The order of the levels of a one-electron model of Pd⁵⁺

In the continuum in three dimensions, H = −½∇² + V(r) in atomic units, with V(r) = −(6 + 40/(1 + 3.7(e^(1.4r) − 1)))/r. The parameters are round model values. A level's label starts with its number of radial nodes plus ℓ + 1. In what order do the bound levels come, as 41 spin-½ particles fill them, and how short a proof does each step have?

Bounds are rounded outwards (lower ones down, upper ones up), and each staircase's heights away from the curve that it bounds, sometimes with an extra margin. Gaps between levels come from the printed numbers.

At a fixed energy ε, w = √r times the radial function obeys w″ = Qw in the variable ln r, with Q = (ℓ + ½)² + 2r²(V − ε). By Sturm's theorem its zeros count the sector's levels below ε, and raising Q can only remove zeros. So a staircase above Q can prove that one level is below ε, and a staircase below Q that the next is above. The table lists consecutive levels from a validated integration, leaving out the deepest, with the running number of states. It then gives the gap to the next level, between the middles of their intervals and relative to the lower one's binding energy, a separating ε, and the fewest steps found for the two staircases, with at most 60 each and round radii.

level | E between | states | gap | ε | steps
2p | −124.8 and −124.7 | 10 | 77% | −77 | 7 + 6
3s | −29.30 and −29.29 | 12 | 12% | – | none found
3p | −25.93 and −25.92 | 18 | 25% | −23 | 36 + 10
3d | −19.57 and −19.56 | 28 | 61% | −14 | 9 + 11
4s | −7.662 and −7.661 | 30 | 16% | – | none found
4p | −6.474 and −6.473 | 36 | 32% | −5.4 | 29 + 15
4d | −4.410 and −4.409 | 46 | 40% | −3.5 | 16 + 24
5s | −2.667 and −2.666 | 48 | 15% | – | none found
5p | −2.280 and −2.279 | 54 | 4.6% | – | none found
4f | −2.175 and −2.174 | 68 | – | – | –
In this model the 41 particles leave five places free in 4d.

Three of these pairs of staircases are written out below. On a step of height ±k², let a be k times its length in ln r. Then y = w′/w becomes k(y + k tanh a)/(k + y tanh a) for +k², and k(y − k tan a)/(k + y tan a) for −k². A finite first step starts w at y = k, and the last step adds a zero if it's entered with y < −k. A wall is an infinitely high step, which starts w at zero or ends the count. Each row gives the radius where a step ends, its height (proved in interval arithmetic), a, the new y and the zeros so far. The proof itself uses unrounded a and y.

For 2p < −77, Q = 2.25 − 12r + 154r² − 800r/(37e^(1.4r) − 27), and a staircase above Q must give at least one zero:
r | height | a | y | zeros
0.0295 | 2.26 | – | 1.503 | 0
0.053 | −0.01 | 0.05859 | 0.7958 | 0
0.078 | −1.25 | 0.4320 | 0.2110 | 0
0.17 | −2.12 | 1.134 | −2.221 | 0
0.23 | −0.01 | 0.03023 | −6.769 | 0
0.39 | 12.54 | 1.870 | 4.123 | 1
∞ | wall | – | – | 1

For 3s > −77, Q = 0.25 − 12r + 154r² − 800r/(37e^(1.4r) − 27), and a staircase below Q must give at most two zeros:
r | height | a | y | zeros
0.00185 | 0.08 | – | 0.2828 | 0
0.0056 | −0.25 | 0.5538 | −0.01950 | 0
0.011 | −0.7 | 0.5649 | −0.5580 | 0
0.021 | −1.45 | 0.7786 | −3.216 | 0
0.295 | −4.71 | 5.735 | −0.9922 | 2
∞ | 1.95 | – | k ≈ 1.396 | 2

For 3d < −14, Q = 6.25 − 12r + 28r² − 800r/(37e^(1.4r) − 27), and a staircase above Q must give at least one zero:
r | height | a | y | zeros
0.077 | 6.26 | – | 2.502 | 0
0.125 | 1.16 | 0.5218 | 1.428 | 0
0.17 | −0.66 | 0.2498 | 0.8429 | 0
0.225 | −1.8 | 0.3761 | 0.2509 | 0
0.39 | −2.62 | 0.8903 | −1.468 | 0
0.49 | −1.34 | 0.2642 | −2.711 | 0
0.63 | 1.73 | 0.3306 | −6.689 | 0
1.05 | 18.25 | 2.182 | 4.795 | 1
∞ | wall | – | – | 1

For 4s > −14, Q = 0.25 − 12r + 28r² − 800r/(37e^(1.4r) − 27), and a staircase below Q must give at most three zeros:
r | height | a | y | zeros
0.00175 | 0.09 | – | 0.3000 | 0
0.0043 | −0.14 | 0.3364 | 0.1321 | 0
0.008 | −0.46 | 0.4211 | −0.1578 | 0
0.0135 | −0.92 | 0.5019 | −0.7521 | 0
0.0225 | −1.62 | 0.6502 | −3.124 | 0
0.066 | −4.31 | 2.234 | −0.1597 | 1
0.097 | −5.7 | 0.9193 | −3.607 | 1
0.55 | −9.02 | 5.211 | 0.5942 | 3
0.7 | −6.2 | 0.6005 | −0.9550 | 3
0.92 | −2.26 | 0.4108 | −2.226 | 3
∞ | 6.03 | – | k ≈ 2.456 | 3

For 4d < −3.5, Q = 6.25 − 12r + 7r² − 800r/(37e^(1.4r) − 27), and a staircase above Q must give at least two zeros:
r | height | a | y | zeros
0.064 | 6.26 | – | 2.502 | 0
0.1 | 1.71 | 0.5836 | 1.590 | 0
0.13 | −0.02 | 0.03710 | 1.118 | 0
0.16 | −1.17 | 0.2246 | 0.7048 | 0
0.19 | −2.12 | 0.2502 | 0.2960 | 0
0.225 | −2.92 | 0.2889 | −0.2015 | 0
0.28 | −3.69 | 0.4201 | −1.112 | 0
0.45 | −4.63 | 1.021 | −29.41 | 0
0.82 | −6.2 | 1.494 | 0.4047 | 1
0.98 | −5.38 | 0.4134 | −0.5694 | 1
1.15 | −4.11 | 0.3243 | −1.381 | 1
1.35 | −2.14 | 0.2346 | −2.235 | 1
1.55 | 0.3 | 0.07567 | −3.171 | 1
1.9 | 5.7 | 0.4861 | −5.225 | 1
2.65 | 22.18 | 1.567 | 54.12 | 2
∞ | wall | – | – | 2

For 5s > −3.5, Q = 0.25 − 12r + 7r² − 800r/(37e^(1.4r) − 27), and a staircase below Q must give at most four zeros:
r | height | a | y | zeros
0.00051 | 0.2 | – | 0.4472 | 0
0.00155 | 0.1 | 0.3515 | 0.3749 | 0
0.0038 | −0.1 | 0.2836 | 0.2102 | 0
0.0049 | −0.2 | 0.1137 | 0.1510 | 0
0.0072 | −0.4 | 0.2434 | −0.005722 | 0
0.0095 | −0.6 | 0.2147 | −0.1749 | 0
0.012 | −0.8 | 0.2090 | −0.3804 | 0
0.0155 | −1.1 | 0.2684 | −0.7430 | 0
0.0205 | −1.5 | 0.3424 | −1.505 | 0
0.0275 | −2 | 0.4154 | −4.012 | 0
0.064 | −4.3 | 1.752 | 0.6328 | 1
0.079 | −5.1 | 0.4755 | −0.4632 | 1
0.097 | −5.9 | 0.4986 | −1.993 | 1
0.125 | −7 | 0.6710 | −10.18 | 1
0.225 | −9.7 | 1.831 | 0.1156 | 2
0.29 | −10.8 | 0.8340 | −3.376 | 2
1.1 | −12.7 | 4.751 | 3.482 | 4
1.3 | −10.6 | 0.5439 | 0.9188 | 4
1.5 | −8.7 | 0.4221 | −0.3560 | 4
1.7 | −6.4 | 0.3166 | −1.242 | 4
1.9 | −3.6 | 0.2110 | −1.918 | 4
2.15 | −0.4 | 0.07818 | −2.580 | 4
2.6 | 4.4 | 0.3986 | −3.343 | 4
∞ | 14.8 | – | k ≈ 3.847 | 4